Three-index conditions on a few orbitals: the cyanomethyl cation (H₂CCN⁺), (10e, 10o)

The model geometry is planar C2v, with these bond lengths in Å: C1–C2 1.37; C2–N 1.18; C1–H1, C1–H2 1.10. Angles: C1–C2–N 180°, H1–C1–C2 120°. H is the Coulomb Hamiltonian of 10 electrons in the 10 natural orbitals of a ¹A₁ CASSCF/cc-pVDZ solution, with 5 inner orbitals (5 a₁) kept full. This finite model is defined by its integrals in double precision, and its lower bounds say nothing about the continuum.

Orbitals (C2v labels; main atomic weights):
1 (a₁): on N; N 2s 63%, N 2p 33%
2 (a₁): σ(C–H); H 1s 38%, C1 2s 35%
3 (b₂): σ(C–H); C1 2p 61%, H 1s 34%
4 (b₂): in-plane π(C2–N); N 2p 55%, C2 2p 42%
5 (b₁): π(C1–C2, C2–N); C2 2p 51%, N 2p 33%
6 (b₁): mixed π; N 2p 60%, C1 2p 29%
7 (b₂): in-plane π*(C2–N); C2 2p 52%, N 2p 44%
8 (a₁): σ*(C–H); H 1s 57%, C1 2s 27%
9 (b₁): π*(C1–C2); C1 2p 52%, C2 2p 38%
10 (b₂): σ*(C–H); H 1s 58%, C1 2p 35%

The determinant Φ with occupations |2222200000⟩ lies at −130.9458 hartree. E is H's lowest singlet eigenvalue, in millihartree (mEh) from there, and −E will be called the correlation energy. On which orbitals must T1 and T2′ be imposed to mend the DQG lower bound?

Energy bounds are rounded outwards (lower ones down, upper ones up). The gaps and percentages that follow come from the printed numbers.

⟨H⟩ is linear in the one- and two-electron density matrices (the moments), so its minimum under conditions that every state obeys is a lower bound, here certified in interval arithmetic. The minimizing moments are called the optimum. With annihilators a, occupations n = a†a and their total N, ⟨B†B⟩ ≥ 0 for any linear combination B of monomials aa (D), a†a† (Q) or a†a (G). For aaa (T1) or a†aa (T2), the three-electron terms cancel in ⟨B†B + BB†⟩ ≥ 0. T2′ is ⟨B†B + CC†⟩ ≥ 0, where C is of type a†aa and B adds single annihilators to it. The moments are spin-invariant, and obey the sum rules ⟨X(N − 10)⟩ = ⟨XS_z⟩ = 0 for X = 1 or a†a.

Full CI (4,984 ¹A₁ functions) gives a state Ψ with the leading weights |2222200000⟩ 0.890, |2222020000⟩ 0.028, |2221111000⟩ 0.023, |2220202000⟩ 0.018, |2112200101⟩ 0.0060, |0222220000⟩ 0.0041 and occupations 1.985, 1.980, 1.978, 1.929, 1.896, 0.101, 0.075, 0.019, 0.018, 0.018. Ψ proves E ≤ −146.116 and is numerically exact, so a lower bound's gap to that is its own slack. DQG gives E ≥ −175.0 in 0.5 s, a gap of 28.884 mEh, or 20% of the correlation energy.

Restricted to k orbitals, T1 and T2′ are matrices with one row for each operator, or k(2k² − k + 1) spin-adapted rows. The DQG optimum, with (uncertified) occupations 1.966, 1.971, 1.971, 1.898, 1.874, 0.140, 0.084, 0.025, 0.046, 0.023, violates them by over 10⁻⁵ on 5 of the 45 pairs, 75 of the 120 triples and 204 of the 210 quadruples of orbitals. An eigenvalue is the least value of a condition's mean square over B with coefficients of norm 1. Each line below adds the conditions on one of the most violated sets to DQG, or on all sets of a size at once, as separate matrices.
orbitals | rows | lowest eigenvalue | E ≥ | DQG gap closed
{5,7} | 14 | −0.017 | −174.6 | 1.4%
{4,7} | 14 | −0.0024 | −174.9 | 0.3%
{3,5,7} | 48 | −0.018 | −174.5 | 1.7%
{4,5,7} | 48 | −0.017 | −174.2 | 2.8%
{5,6,7} | 48 | −0.017 | −174.5 | 1.7%
{3,5,7,9} | 116 | −0.020 | −174.3 | 2.4%
{4,5,6,7} | 116 | −0.018 | −173.6 | 4.8%
{3,5,6,7} | 116 | −0.018 | −174.5 | 1.7%
{3,4,5,7} | 116 | −0.018 | −173.8 | 4.2%
all pairs | 630 | – | −174.5 | 1.7%
all triples | 5760 | – | −171.4 | 12%

Now grow the best of those quadruples, 4 [in-plane π(C2–N)], 5 [π(C1–C2, C2–N)], 6 [mixed π] and 7 [in-plane π*(C2–N)], by adding each time the orbital that exposes the lowest eigenvalue. The DQG optimum violates T1 on the set. Take B₁ = a₇↓a₅↑a₄↑ and B₂ = a₇↑a₅↓a₄↑ (braces are anticommutators).
rounded mean of | Ψ | DQG
{B₁†, B₁} = n₄↑n₅↑n₇↓ + (1−n₄↑)(1−n₅↑)(1−n₇↓) = 1 − n₄↑ − n₅↑ − n₇↓ + n₄↑n₅↑ + n₄↑n₇↓ + n₅↑n₇↓ | 0.011 | 0.001
{B₂†, B₂} = n₄↑n₅↓n₇↑ + (1−n₄↑)(1−n₅↓)(1−n₇↑) | 0.004 | −0.003
{B₁†, B₂} = [n₄↑ + (1−n₄↑)]a†₅↑a†₇↓a₇↑a₅↓ = a†₅↑a†₇↓a₇↑a₅↓ | 0.003 | 0.010
The last column's −0.003 for B₂ is already impossible, and the cross term makes it worse. For B = B₁ − B₂, ⟨B†B + BB†⟩ = 0.001 − 0.003 − 2×0.010 = −0.022, against 0.009 in Ψ.
The DQG optimum violates T2′ on the set. Take B₁ = a†₅↓a₅↑a₄↑ and B₂ = a†₇↓a₇↑a₄↑.
rounded mean of | Ψ | DQG
{B₁†, B₁} = n₄↑n₅↑(1−n₅↓) + (1−n₄↑)(1−n₅↑)n₅↓ = n₅↓ + n₄↑n₅↑ − n₄↑n₅↓ − n₅↑n₅↓ | 0.010 | 0.004
{B₂†, B₂} = n₄↑n₇↑(1−n₇↓) + (1−n₄↑)(1−n₇↑)n₇↓ | 0.002 | −0.002
{B₁†, B₂} = [n₄↑ + (1−n₄↑)]a†₅↑a†₇↓a₇↑a₅↓ = a†₅↑a†₇↓a₇↑a₅↓ | 0.003 | 0.010
The last column's −0.002 for B₂ is already impossible, and the cross term makes it worse. For B = B₁ − B₂, ⟨B†B + BB†⟩ = 0.004 − 0.002 − 2×0.010 = −0.018, against 0.006 in Ψ. With 116 rows on {4,5,6,7} (0.4 s), E ≥ −173.6: 4.8% of the DQG gap is closed.

Adding orbital 1, 2, 3, 8, 9 or 10 would expose an eigenvalue of −0.0052, −0.0039, −0.0089, −0.0053, −0.013 or −0.0053, so 9 [π*(C1–C2)] is next. The previous optimum violates T1 on the enlarged set. For B = a₉↑a₆↑a₅↑, {B†, B} = n₅↑n₆↑n₉↑ + (1−n₅↑)(1−n₆↑)(1−n₉↑) = 1 − n₅↑ − n₆↑ − n₉↑ + n₅↑n₆↑ + n₅↑n₉↑ + n₆↑n₉↑ has the mean 0.001 in Ψ, but −0.008 in that optimum.
The previous optimum violates T2′ on the enlarged set. Take B₁ = a†₄↓a₉↑a₆↑ and B₂ = a†₇↓a₉↑a₅↑.
rounded mean of | Ψ | optimum
{B₁†, B₁} = (1−n₄↓)n₆↑n₉↑ + n₄↓(1−n₆↑)(1−n₉↑) = n₄↓ − n₄↓n₆↑ − n₄↓n₉↑ + n₆↑n₉↑ | 0.9167 | 0.8904
{B₂†, B₂} = n₅↑(1−n₇↓)n₉↑ + (1−n₅↑)n₇↓(1−n₉↑) | 0.0121 | 0.0084
{B₁†, B₂} = [n₉↑ + (1−n₉↑)]a†₆↑a†₇↓a₅↑a₄↓ = a†₆↑a†₇↓a₅↑a₄↓ | 0.0853 | 0.0986
In the last column the cross term's size exceeds the Cauchy–Schwarz limit √(0.8904×0.0084) = 0.0865. For B = B₁ − 7B₂, ⟨B†B + BB†⟩ = 0.8904 + 49×0.0084 − 14×0.0986 = −0.0784, against 0.3154 in Ψ. With 230 rows on {4,5,6,7,9} (0.6 s), E ≥ −169.0: 21% of the DQG gap is closed.

Adding orbital 1, 2, 3, 8 or 10 would expose an eigenvalue of −0.0081, −0.0057, −0.011, −0.0072 or −0.0078, so 3 [σ(C–H)] is next. The previous optimum violates T1 on the enlarged set. Take B₁ = a₉↑a₄↑a₃↑ and B₂ = a₇↑a₅↑a₄↑.
rounded mean of | Ψ | optimum
{B₁†, B₁} = n₃↑n₄↑n₉↑ + (1−n₃↑)(1−n₄↑)(1−n₉↑) = 1 − n₃↑ − n₄↑ − n₉↑ + n₃↑n₄↑ + n₃↑n₉↑ + n₄↑n₉↑ | 0.0082 | 0.0190
{B₂†, B₂} = n₄↑n₅↑n₇↑ + (1−n₄↑)(1−n₅↑)(1−n₇↑) | 0.0024 | 0.0004
{B₁†, B₂} = −[n₄↑ + (1−n₄↑)]a†₃↑a†₉↑a₇↑a₅↑ = −a†₃↑a†₉↑a₇↑a₅↑ | 0.0014 | 0.0056
In the last column the cross term's size exceeds the Cauchy–Schwarz limit √(0.0190×0.0004) = 0.0028. For B = B₁ − 3B₂, ⟨B†B + BB†⟩ = 0.0190 + 9×0.0004 − 6×0.0056 = −0.0110, against 0.0214 in Ψ.
The previous optimum violates T2′ on the enlarged set. Take B₁ = a†₆↓a₄↑a₃↑ and B₂ = a†₅↓a₇↑a₃↑.
rounded mean of | Ψ | optimum
{B₁†, B₁} = n₃↑n₄↑(1−n₆↓) + (1−n₃↑)(1−n₄↑)n₆↓ = n₆↓ + n₃↑n₄↑ − n₃↑n₆↓ − n₄↑n₆↓ | 0.9149 | 0.9088
{B₂†, B₂} = n₃↑(1−n₅↓)n₇↑ + (1−n₃↑)n₅↓(1−n₇↑) | 0.0198 | 0.0089
{B₁†, B₂} = [n₃↑ + (1−n₃↑)]a†₄↑a†₅↓a₇↑a₆↓ = a†₄↑a†₅↓a₇↑a₆↓ | 0.0853 | 0.0966
In the last column the cross term's size exceeds the Cauchy–Schwarz limit √(0.9088×0.0089) = 0.0899. For B = B₁ − 8B₂, ⟨B†B + BB†⟩ = 0.9088 + 64×0.0089 − 16×0.0966 = −0.0672, against 0.8173 in Ψ. With 402 rows on {3,4,5,6,7,9} (0.9 s), E ≥ −166.3: 30% of the DQG gap is closed.

Adding orbital 1, 2, 8 or 10 would expose an eigenvalue of −0.0068, −0.0070, −0.0058 or −0.010, so 10 [σ*(C–H)] is next. With 644 rows on {3,4,5,6,7,9,10} (2.0 s), E ≥ −163.29: 41% of the DQG gap is closed.

Adding orbital 1, 2 or 8 would expose an eigenvalue of −0.0070, −0.0078 or −0.0056, so 2 [σ(C–H)] is next. With 968 rows on {2,3,4,5,6,7,9,10} (2.5 s), E ≥ −160.93: 49% of the DQG gap is closed.

Adding orbital 1 or 8 would expose an eigenvalue of −0.0099 or −0.0081, so 1 [on N] is next. With 1,386 rows on {1,2,3,4,5,6,7,9,10} (5.7 s), E ≥ −155.28: 68% of the DQG gap is closed.

Orbital 8 [σ*(C–H)] comes last. With 1,910 rows on {1,2,3,4,5,6,7,8,9,10} (12 s), E ≥ −147.726: 94% of the DQG gap is closed, and 1.610 mEh (1.1% of the correlation energy) is left.

So 8 of the 10 orbitals, with 51% of the rows, bring 52% of what all 10 gain.